Exactly solvable pieces for the spin-1/2 Heisenberg model on the rhombus-decorated face-centred cubic lattice

Spins 1/2 sit on the infinite face-centred cubic lattice with every bond replaced by two paths of two bonds. Its 3D cell has 13 sites (A, B1 to B12), and B1(0,−1,−1) is B1 shifted by (0,−1,−1) cells. Each cell's 24 bonds are equivalent, with J = 1: A–B1, A–B1(0,−1,−1), A–B2, A–B2(0,1,1), A–B3, A–B3(−1,0,−1), A–B4, A–B4(1,−1,0), A–B5, A–B5(0,0,1), A–B6, A–B6(−1,1,0), A–B7, A–B7(1,0,0), A–B8, A–B8(0,1,0), A–B9, A–B9(0,1,0), A–B10, A–B10(0,0,−1), A–B11, A–B11(1,0,1), A–B12, A–B12(−1,0,0).
H = Σ J Sᵢ·Sⱼ counts each bond once, with ħ = 1. Bound the ground-state energy per site, e.

Decimal bounds are rounded outwards (lower ones down, upper ones up). Gaps and percentages come from the printed numbers.

Let c be the mean of ⟨S·S⟩ over the bonds. There are 24/13 bonds per site, so e = (24/13)c. An operator inequality on a small piece, averaged over its symmetry copies, constrains c in any state. Minimizing e under such constraints gives a lower bound. A piece's sites are numbered as listed, and a sum of spins shares its letter with its quantum number.

Single bonds allow −3/4 ≤ c ≤ 1/4, so e ≥ −18/13, with the optimum c = −3/4.

Stars.
(a) On the 24-arm star {A, B1, B2, B3, B4, B5, B6, B7, B8, B9, B10, B11, B12, B5(0,0,1), B7(1,0,0), B8(0,1,0), B9(0,1,0), B10(0,0,−1), B12(−1,0,0), B1(0,−1,−1), B2(0,1,1), B3(−1,0,−1), B4(1,−1,0), B6(−1,1,0), B11(1,0,1)}, K = S₂+…+S₂₅ and T = S₁+K give S₁·K = (1/2)T(T+1) − (1/2)K(K+1) − 3/8, with minimum −13/2 at (K, T) = (12, 23/2) (next −6 at (11, 21/2), then −11/2 at (10, 19/2)). Its 24 bonds give 24c ≥ −13/2, which the last optimum's −18 violates.
By (a), e = (1/13)(24c) ≥ −1/2, now at c = −13/48.

Complete multipartite pieces.
(b) On the square {A, A(1,0,0), B12, B7(1,0,0)} (opposite corners first), K = S₁+S₂, L = S₃+S₄ and T = K+L give K·L = (1/2)T(T+1) − (1/2)L(L+1) − (1/2)K(K+1), with minimum −2 at (K, L, T) = (1, 1, 0) (next −1 at (1, 1, 1)). Its four bonds give 4c ≥ −2, which the last optimum's −13/12 satisfies.
They gain nothing, as c = −13/48 still satisfies the one inequality kept for these pieces.

Trial states give upper bounds.
Put B1, B2, B3, B4, B5, B6, B7, B8, B9, B10, B11 and B12 down and A up in every cell. Then 24 of 24 bonds are antiparallel, so c = −1/4 and e ≤ −6/13 < −0.4615.
On each antiparallel bond, with i up and j down, now apply exp(−2iθ SˣᵢSʸⱼ), and write s = sin θ, u = cos θ. These gates commute, and a partner of spin S shortens a site's mean spin by u^(2S). Summing 2S over a site's partners gives m = 24 (A) and 2 (B1, B2, B3, B4, B5, B6, B7, B8, B9, B10, B11, B12). With g = uᵐ⁻¹, a gated bond's ⟨S·S⟩ is multiplied by gᵢgⱼ + s(gᵢ + gⱼ):
  c = −(1/4)u²⁴ − (1/4)su − (1/4)su²³
At s = 0.08, c ≈ −0.2700 and e ≤ −0.4984.

Each row keeps the pieces above it, except in the last column. Gaps run from the exact fractions above to the −0.4984 of the gated state, relative to its magnitude.
pieces added | inequalities kept for these pieces (the strongest for each left side) | e ≥ | gap | e ≥ from these and single bonds
single bonds | 2 | −1.3847 | 178% | −1.3847
stars | 1 | −0.5000 | 0.32% | −0.5000
complete multipartite pieces | 1 | −0.5000 | 0.32% | −0.9231
The last column also rests on:
  for complete multipartite pieces, e = (6/13)(4c) ≥ −12/13

So −0.5000 ≤ e ≤ −0.4984.